The anatomy of a DQG certificate for H₃Te⁺, (8e, 7o)

The model geometry is C3v, with these bond lengths in Å: each Te–H 1.67. Angle: H1–Te–H2 91°. H is the Coulomb Hamiltonian of 8 electrons in the 7 natural orbitals of a ¹A′ CASSCF/def2-SVP (core potential on Te) solution, with 9 inner orbitals (6 a′, 3 a″) kept full. This finite model is defined by its integrals in double precision, and its lower bounds say nothing about the continuum.

Orbitals (Cs labels; main atomic weights):
1 (a′): on Te; Te 5s 83%, H 1s 10%
2 (a′): σ(Te–H); Te 5p 67%, H 1s 31%
3 (a′): σ(Te–H1); Te 5p 49%, H1 1s 32%
4 (a″): σ(Te–H2, Te–H3); Te 5p 49%, H2/H3 1s 48%
5 (a′): σ*(Te–H1); Te 5p 48%, H1 1s 32%
6 (a″): σ*(Te–H2, Te–H3); H2/H3 1s 49%, Te 5p 48%
7 (a′): σ*(Te–H); H 1s 54%, Te 5p 26%

The determinant Φ with occupations |2222000⟩ lies at −268.4231 hartree. E is H's lowest singlet eigenvalue, in millihartree (mEh) from there, and −E will be called the correlation energy. Which spin and symmetry blocks of the D, Q and G conditions carry the lower bound, and which squares hold its slack?

Energy bounds are rounded outwards (lower ones down, upper ones up). The gaps and percentages that follow come from the printed numbers, except the channels' shares in Φ and Ψ, which are rounded to add up to 100%.

⟨H⟩ is linear in the one- and two-electron density matrices (the moments), so its minimum under conditions that every state obeys is a lower bound, here certified in interval arithmetic. The minimizing moments are called the optimum. With annihilators a, occupations n = a†a and their total N, ⟨B†B⟩ ≥ 0 for any linear combination B of monomials aa (D), a†a† (Q) or a†a (G). For aaa (T1) or a†aa (T2), the three-electron terms cancel in ⟨B†B + BB†⟩ ≥ 0. T2′ is ⟨B†B + CC†⟩ ≥ 0, where C is of type a†aa and B adds single annihilators to it. The moments are spin-invariant, and obey the sum rules ⟨X(N − 8)⟩ = ⟨XS_z⟩ = 0 for X = 1 or a†a. So the 8 electrons form 10 singlet and 18 triplet pairs, and the 6 holes 6 and 9. The singlet operators are P(p,q) = (a_p↑a_q↓ + a_q↑a_p↓)/√2, P(p,p) = a_p↑a_p↓ and C(p,q) = (a†_p↑a_q↑ + a†_p↓a_q↓)/√2, and the triplets are represented by R(p,q) = a_p↑a_q↑ and M(p,q) = a†_p↑a_q↓. Each condition thus splits into a singlet and a triplet channel, which are matrices with a row for each operator.

Full CI (260 ¹A′ functions) gives a state Ψ with the leading weights |2222000⟩ 0.943, |2202200⟩ 0.0078, |2220020⟩ 0.0078, |2112101⟩ 0.0060, |2121011⟩ 0.0060, |2211110⟩ 0.0041 and occupations 1.996, 1.970, 1.959, 1.959, 0.043, 0.043, 0.030. Ψ proves E ≤ −60.2344 and is numerically exact, so a lower bound's gap to that is its own slack. DQG gives E ≥ −65.33 in 0.09 s, a gap of 5.0956 mEh, or 8.5% of the correlation energy.

The multipliers found write H − L = Σ w B†B, with L the bound and w ≥ 0 in mEh, up to the sum rules and the spin average. So in Φ the squares add up to −L = 65.33 mEh. These are the largest, with the leading terms of each normalized B (all such details are uncertified).
block | terms of B that annihilate Φ | its other terms | w | ⟨B†B⟩ in Φ | product
G triplet A′ | 0.53 M(3,5) − 0.53 M(4,6) − 0.50 M(2,7) + … | −0.10 M(5,3) + 0.10 M(6,4) + 0.08 M(7,2) + 0.03 M(7,1) | 542 | 0.026 | 14.1
G triplet A′ | 0.52 M(3,7) − 0.50 M(2,5) + 0.40 M(3,5) + … | −0.07 M(7,3) + 0.06 M(5,2) − 0.05 M(5,3) − 0.05 M(6,4) | 537 | 0.012 | 6.44
G triplet A″ | 0.52 M(4,7) + 0.50 M(2,6) + 0.40 M(3,6) + … | −0.07 M(7,4) − 0.06 M(6,2) + 0.05 M(5,4) − 0.05 M(6,3) | 537 | 0.012 | 6.44
G singlet A′ | 0.58 C(3,5) − 0.58 C(4,6) − 0.44 C(2,7) + … | 0.09 C(5,3) − 0.09 C(6,4) − 0.06 C(7,2) + 0.06 C(1,1) − 0.03 C(7,1) + … | 295 | 0.022 | 6.49
That is 51% of the sum.

In Ψ they add up to the gap, and the bound would be exact if every B annihilated Ψ. These are the largest there.
block | terms of B that annihilate Φ | its other terms | w | ⟨B†B⟩ in Ψ | product
G singlet A′ | 0.56 C(1,3) + 0.56 C(5,7) − 0.25 C(3,1) + … | 0.20 C(3,3) − 0.20 C(4,4) + … | 198 | 0.0030 | 0.594
G singlet A″ | 0.56 C(1,4) − 0.56 C(6,7) − 0.25 C(4,1) + … | 0.03 C(7,4) + 0.02 C(6,2) − 0.02 C(5,4) + 0.02 C(6,3) | 198 | 0.0030 | 0.594
Q singlet A′ | 0.86 P†(1,1) − 0.34 P†(1,2) + 0.18 P†(3,5) + … | 0.06 P†(5,5) + 0.06 P†(6,6) + 0.02 P†(7,7) | 632 | 0.00043 | 0.272
G singlet A′ | 0.38 C(3,7) − 0.35 C(5,7) + 0.31 C(1,3) + … | −0.22 C(3,3) + 0.22 C(4,4) − 0.05 C(5,2) + 0.05 C(7,3) + 0.04 C(5,3) + … | 450 | 0.00059 | 0.266
That is 34% of the sum.

Each channel's share of those two sums, over all its squares before rounding, and the bound without it:
channel | rows | in Φ | in Ψ | E ≥ without it | factor on the gap
D singlet | 28 | 15% | 6% | −66.85 | ×1.30
D triplet | 21 | < 1% | < 1% | −65.34 | ×1.00
Q singlet | 28 | 18% | 21% | −73.90 | ×2.68
Q triplet | 21 | < 1% | 7% | −65.78 | ×1.09
G singlet | 49 | 24% | 46% | −73.69 | ×2.64
G triplet | 49 | 43% | 20% | −74.12 | ×2.73

Without the G triplet, the optimum violates G, for example on orbitals 3 [σ(Te–H1)], 4 [σ(Te–H2, Te–H3)], 5 [σ*(Te–H1)] and 6 [σ*(Te–H2, Te–H3)]. Take B₁ = a†₅↑a₃↓, B₂ = a†₃↑a₅↓ and B₃ = a†₄↑a₆↓.
rounded mean of | Ψ | optimum
B₁†B₁ = n₃↓(1−n₅↑) = n₃↓ − n₃↓n₅↑ | 0.971 | 0.972
B₂†B₂ = (1−n₃↑)n₅↓ = n₅↓ − n₃↑n₅↓ | 0.013 | 0.017
B₃†B₃ = (1−n₄↑)n₆↓ = n₆↓ − n₄↑n₆↓ | 0.013 | 0.017
B₁†B₂ = a†₃↓a₅↑a†₃↑a₅↓ = −a†₃↑a†₃↓a₅↓a₅↑ | 0.089 | 0.132
B₁†B₃ = a†₃↓a₅↑a†₄↑a₆↓ = a†₃↓a†₄↑a₆↓a₅↑ | −0.034 | −0.073
B₂†B₃ = a†₅↓a₃↑a†₄↑a₆↓ = −a†₄↑a†₅↓a₆↓a₃↑ | −0.006 | 0.000
For B = B₁ − 5B₂ + 3B₃, the last column gives ⟨B†B⟩ = 0.972 + 25×0.017 + 9×0.017 − 10×0.132 − 6×0.073 − 30×0.000 = −0.208, against 0.499 in Ψ.

Without the Q singlet, the optimum violates Q, for example on orbitals 1 [on Te], 3 [σ(Te–H1)] and 5 [σ*(Te–H1)]. Take B₁ = a†₅↑a†₅↓, B₂ = a†₃↑a†₃↓ and B₃ = a†₁↑a†₁↓.
rounded mean of | Ψ | optimum
B₁†B₁ = (1−n₅↑)(1−n₅↓) = 1 − n₅↑ − n₅↓ + n₅↑n₅↓ | 0.970 | 0.967
B₂†B₂ = (1−n₃↑)(1−n₃↓) = 1 − n₃↑ − n₃↓ + n₃↑n₃↓ | 0.012 | 0.010
B₃†B₃ = (1−n₁↑)(1−n₁↓) = 1 − n₁↑ − n₁↓ + n₁↑n₁↓ | 0.001 | 0.002
B₁†B₂ = a₅↓a₅↑a†₃↑a†₃↓ = a†₃↑a†₃↓a₅↓a₅↑ | −0.089 | −0.109
B₁†B₃ = a₅↓a₅↑a†₁↑a†₁↓ = a†₁↑a†₁↓a₅↓a₅↑ | −0.024 | −0.072
B₂†B₃ = a₃↓a₃↑a†₁↑a†₁↓ = a†₁↑a†₁↓a₃↓a₃↑ | 0.003 | −0.006
For B = B₁ + 4B₂ + 4B₃, the last column gives ⟨B†B⟩ = 0.967 + 16×0.010 + 16×0.002 − 8×0.109 − 8×0.072 − 32×0.006 = −0.481, against 0.370 in Ψ.

Without the G singlet, the optimum violates G, for example on orbitals 3 [σ(Te–H1)], 4 [σ(Te–H2, Te–H3)], 5 [σ*(Te–H1)] and 6 [σ*(Te–H2, Te–H3)]. Take B₁ = a†₆↑a₄↑, B₂ = a†₃↑a₅↑ and B₃ = a†₃↓a₅↓.
rounded mean of | Ψ | optimum
B₁†B₁ = n₄↑(1−n₆↑) = n₄↑ − n₄↑n₆↑ | 0.970 | 0.973
B₂†B₂ = (1−n₃↑)n₅↑ = n₅↑ − n₃↑n₅↑ | 0.012 | 0.021
B₃†B₃ = (1−n₃↓)n₅↓ = n₅↓ − n₃↓n₅↓ | 0.012 | 0.021
B₁†B₂ = a†₄↑a₆↑a†₃↑a₅↑ = a†₃↑a†₄↑a₆↑a₅↑ | −0.003 | 0.136
B₁†B₃ = a†₄↑a₆↑a†₃↓a₅↓ = a†₃↓a†₄↑a₆↑a₅↓ | 0.030 | 0.137
B₂†B₃ = a†₅↑a₃↑a†₃↓a₅↓ = −a†₃↓a†₅↑a₅↓a₃↑ | 0.000 | 0.000
For B = B₁ − 3B₂ − 3B₃, the last column gives ⟨B†B⟩ = 0.973 + 9×0.021 + 9×0.021 − 6×0.136 − 6×0.137 + 18×0.000 = −0.287, against 1.024 in Ψ.

Without the D singlet, the optimum violates D, for example on orbitals 3 [σ(Te–H1)], 5 [σ*(Te–H1)] and 6 [σ*(Te–H2, Te–H3)]. Take B₁ = a₃↓a₃↑, B₂ = a₅↓a₅↑ and B₃ = a₆↓a₆↑.
rounded mean of | Ψ | optimum
B₁†B₁ = n₃↑n₃↓ | 0.971 | 0.973
B₂†B₂ = n₅↑n₅↓ | 0.013 | 0.011
B₃†B₃ = n₆↑n₆↓ | 0.013 | 0.011
B₁†B₂ = a†₃↑a†₃↓a₅↓a₅↑ | −0.089 | −0.100
B₁†B₃ = a†₃↑a†₃↓a₆↓a₆↑ | −0.025 | −0.015
B₂†B₃ = a†₅↑a†₅↓a₆↓a₆↑ | 0.005 | −0.010
For B = B₁ + 6B₂ + 4B₃, the last column gives ⟨B†B⟩ = 0.973 + 36×0.011 + 16×0.011 − 12×0.100 − 8×0.015 − 48×0.010 = −0.255, against 0.619 in Ψ.

Without the Q triplet, the optimum violates Q, for example on orbitals 2 [σ(Te–H)], 3 [σ(Te–H1)], 4 [σ(Te–H2, Te–H3)], 5 [σ*(Te–H1)], 6 [σ*(Te–H2, Te–H3)] and 7 [σ*(Te–H)]. Take B₁ = a†₂↑a†₇↑, B₂ = a†₄↑a†₆↑ and B₃ = a†₃↑a†₅↑.
rounded mean of | Ψ | optimum
B₁†B₁ = (1−n₂↑)(1−n₇↑) = 1 − n₂↑ − n₇↑ + n₂↑n₇↑ | 0.01020 | 0.00906
B₂†B₂ = (1−n₄↑)(1−n₆↑) = 1 − n₄↑ − n₆↑ + n₄↑n₆↑ | 0.00803 | 0.00527
B₃†B₃ = (1−n₃↑)(1−n₅↑) = 1 − n₃↑ − n₅↑ + n₃↑n₅↑ | 0.00803 | 0.00527
B₁†B₂ = a₇↑a₂↑a†₄↑a†₆↑ = a†₄↑a†₆↑a₇↑a₂↑ | −0.00470 | −0.00385
B₁†B₃ = a₇↑a₂↑a†₃↑a†₅↑ = a†₃↑a†₅↑a₇↑a₂↑ | 0.00470 | 0.00385
B₂†B₃ = a₆↑a₄↑a†₃↑a†₅↑ = a†₃↑a†₅↑a₆↑a₄↑ | 0.00320 | 0.00246
For B = B₁ + B₂ − B₃, the last column gives ⟨B†B⟩ = 0.00906 + 0.00527 + 0.00527 − 2×0.00385 − 2×0.00385 − 2×0.00246 = −0.00072, against 0.00106 in Ψ.

Dropping a single symmetry block of G gives these lower bounds, and factors on the gap.
symmetry | rows | singlet | triplet
A′ | 29 | −73.23 (×2.55) | −73.05 (×2.52)
A″ | 20 | −66.99 (×1.33) | −67.13 (×1.35)

Adding three-index channels to DQG, one at a time:
added | rows | E ≥ | gap closed | seconds
T1 doublet | 112 | −61.883 | 68% | 0.2
T1 quartet | 35 | −64.49 | 16% | 0.1
T2′ doublet | 350 | −60.2751 | 99.2% | 1
T2′ quartet | 147 | −61.693 | 71% | 0.2
all four | 644 | −60.2748 | 99.2% | 1.3